Local energies for the spin-1/2 XXZ model on a graph of seven sites and seven bonds

The bonds ⟨ij⟩ are 1–2, 2–3, 2–4, 2–5, 2–6, 5–6, 6–7. H = Σ J [Δ SᵢᶻSⱼᶻ − SᵢˣSⱼˣ − SᵢʸSⱼʸ], in the sector whose total Sᶻ is N below its maximum. Enclose the lowest eigenvalue E₀ for
  (a) N = 2; J = 4; Δ = 1/2
  (b) N = 2; J = 4; Δ = 2

Bounds are rounded outwards (lower ones down, upper ones up). Percentages come from the rounded numbers as printed.

(a) No off-diagonal element is positive, so by Perron–Frobenius some ground state is nonnegative and has every symmetry. Up to the site permutations (1 3 4) and (1 3), the amplitudes (with their weights) are ψ₁ on ↓↓↑↑↑↑↑ (3), ψ₂ on ↓↑↓↑↑↑↑ (3), ψ₃ on ↓↑↑↑↓↑↑ (3), ψ₄ on ↓↑↑↑↑↓↑ (3), ψ₅ on ↓↑↑↑↑↑↓ (3), ψ₆ on ↑↓↑↑↓↑↑ (1), ψ₇ on ↑↓↑↑↑↓↑ (1), ψ₈ on ↑↓↑↑↑↑↓ (1), ψ₉ on ↑↑↑↑↓↓↑ (1), ψ₁₀ on ↑↑↑↑↓↑↓ (1), ψ₁₁ on ↑↑↑↑↑↓↓ (1). The weight w counts the configurations that share an amplitude. H is symmetric for the squared norm Σ wψ², and ⟨H⟩ = Σ wψ(Hψ)/Σ wψ². On the amplitudes, H acts as
  (Hψ)₁ = −(1/2)ψ₁ − 4ψ₂ − 2ψ₃ − 2ψ₄
  (Hψ)₂ = −4ψ₁ + (3/2)ψ₂
  (Hψ)₃ = −2ψ₁ + (1/2)ψ₃ − 2ψ₄ − 2ψ₆
  (Hψ)₄ = −2ψ₁ − 2ψ₃ − (1/2)ψ₄ − 2ψ₅ − 2ψ₇
  (Hψ)₅ = −2ψ₄ + (3/2)ψ₅ − 2ψ₈
  (Hψ)₆ = −6ψ₃ − (3/2)ψ₆ − 2ψ₇ − 2ψ₉
  (Hψ)₇ = −6ψ₄ − 2ψ₆ − (5/2)ψ₇ − 2ψ₈ − 2ψ₉
  (Hψ)₈ = −6ψ₅ − 2ψ₇ − (5/2)ψ₈ − 2ψ₁₀ − 2ψ₁₁
  (Hψ)₉ = −2ψ₆ − 2ψ₇ + (1/2)ψ₉ − 2ψ₁₀
  (Hψ)₁₀ = −2ψ₈ − 2ψ₉ + (1/2)ψ₁₀ − 2ψ₁₁
  (Hψ)₁₁ = −2ψ₈ − 2ψ₁₀ + (3/2)ψ₁₁
The row sums are −17/2, −5/2, −11/2, −17/2, −5/2, −23/2, −29/2, −29/2, −11/2, −11/2, −5/2, so E₀ ≥ −29/2 (Gershgorin).

For any positive ψ, the lowest level is a weighted average of the entry-by-entry ratios Hψ/ψ, as the overlap of ψ with that nonnegative ground state shows. So the least ratio is a lower bound (Barta), while ⟨H⟩ is an upper bound. ψ = (2, 1, 2, 2, 1, 3, 4, 3, 2, 2, 1) gives Hψ = (−13, −13/2, −13, −19, −17/2, −57/2, −38, −55/2, −17, −11, −17/2), with ratios of about −6.5, −6.5, −6.5, −9.5, −8.5, −9.5, −9.5, −9.17, −8.5, −5.5, −8.5. The least gives E₀ ≥ −19/2 = −9.5, and ⟨H⟩ = (−78 − 39/2 − 78 − 114 − 51/2 − 171/2 − 152 − 165/2 − 34 − 22 − 17/2)/(12 + 3 + 12 + 12 + 3 + 9 + 16 + 9 + 4 + 4 + 1) = −1399/170 ≤ −8.2294.

ψ = (4, 2, 5, 7, 4, 11, 16, 12, 7, 5, 4) gives Hψ = (−34, −13, −83/2, −123/2, −32, −185/2, −142, −104, −121/2, −87/2, −28), with ratios of about −8.5, −6.5, −8.3, −8.79, −8, −8.41, −8.875, −8.67, −8.64, −8.7, −7. The least gives E₀ ≥ −71/8 = −8.875, and ⟨H⟩ = (−408 − 78 − 1245/2 − 2583/2 − 384 − 2035/2 − 2272 − 1248 − 847/2 − 435/2 − 112)/(48 + 12 + 75 + 147 + 48 + 121 + 256 + 144 + 49 + 25 + 16) ≤ −8.5807.

Hence −8.875 ≤ E₀ ≤ −8.5807, a gap of 4.8% of the trial energy's depth below the best unsymmetrized configuration (at −5/2). Numerically (uncertified) E₀ ≈ −8.6010, so the lower bound has 93% of the slack.

(b) Now
  (Hψ)₁ = −2ψ₁ − 4ψ₂ − 2ψ₃ − 2ψ₄
  (Hψ)₂ = −4ψ₁ + 6ψ₂
  (Hψ)₃ = −2ψ₁ + 2ψ₃ − 2ψ₄ − 2ψ₆
  (Hψ)₄ = −2ψ₁ − 2ψ₃ − 2ψ₄ − 2ψ₅ − 2ψ₇
  (Hψ)₅ = −2ψ₄ + 6ψ₅ − 2ψ₈
  (Hψ)₆ = −6ψ₃ − 6ψ₆ − 2ψ₇ − 2ψ₉
  (Hψ)₇ = −6ψ₄ − 2ψ₆ − 10ψ₇ − 2ψ₈ − 2ψ₉
  (Hψ)₈ = −6ψ₅ − 2ψ₇ − 10ψ₈ − 2ψ₁₀ − 2ψ₁₁
  (Hψ)₉ = −2ψ₆ − 2ψ₇ + 2ψ₉ − 2ψ₁₀
  (Hψ)₁₀ = −2ψ₈ − 2ψ₉ + 2ψ₁₀ − 2ψ₁₁
  (Hψ)₁₁ = −2ψ₈ − 2ψ₁₀ + 6ψ₁₁
The row sums are −10, 2, −4, −10, 2, −16, −22, −22, −4, −4, 2, so E₀ ≥ −22.

ψ = (1, 1, 1, 2, 1, 2, 5, 4, 1, 1, 1) gives Hψ = (−12, 2, −8, −20, −6, −30, −76, −60, −14, −10, −4), with ratios −12, 2, −8, −10, −6, −15, −15.2, −15, −14, −10, −4. The least gives E₀ ≥ −76/5 = −15.2, and ⟨H⟩ = (−36 + 6 − 24 − 120 − 18 − 60 − 380 − 240 − 14 − 10 − 4)/(3 + 3 + 3 + 12 + 3 + 4 + 25 + 16 + 1 + 1 + 1) = −25/2 = −12.5.

ψ = (2, 1, 2, 4, 2, 7, 18, 14, 4, 3, 2) gives Hψ = (−20, −2, −22, −56, −24, −98, −254, −198, −48, −34, −22), with ratios of about −10, −2, −11, −14, −12, −14, −14.11, −14.14, −12, −11.33, −11. The least gives E₀ ≥ −99/7 ≥ −14.1429, and ⟨H⟩ = (−120 − 6 − 132 − 672 − 144 − 686 − 4572 − 2772 − 192 − 102 − 44)/(12 + 3 + 12 + 48 + 12 + 49 + 324 + 196 + 16 + 9 + 4) = −9442/685 ≤ −13.7839.

Hence −14.1429 ≤ E₀ ≤ −13.7839, a gap of 9.5% of the trial energy's depth below the best unsymmetrized configuration (at −10). Numerically E₀ ≈ −13.8977, so the lower bound has 68% of the slack.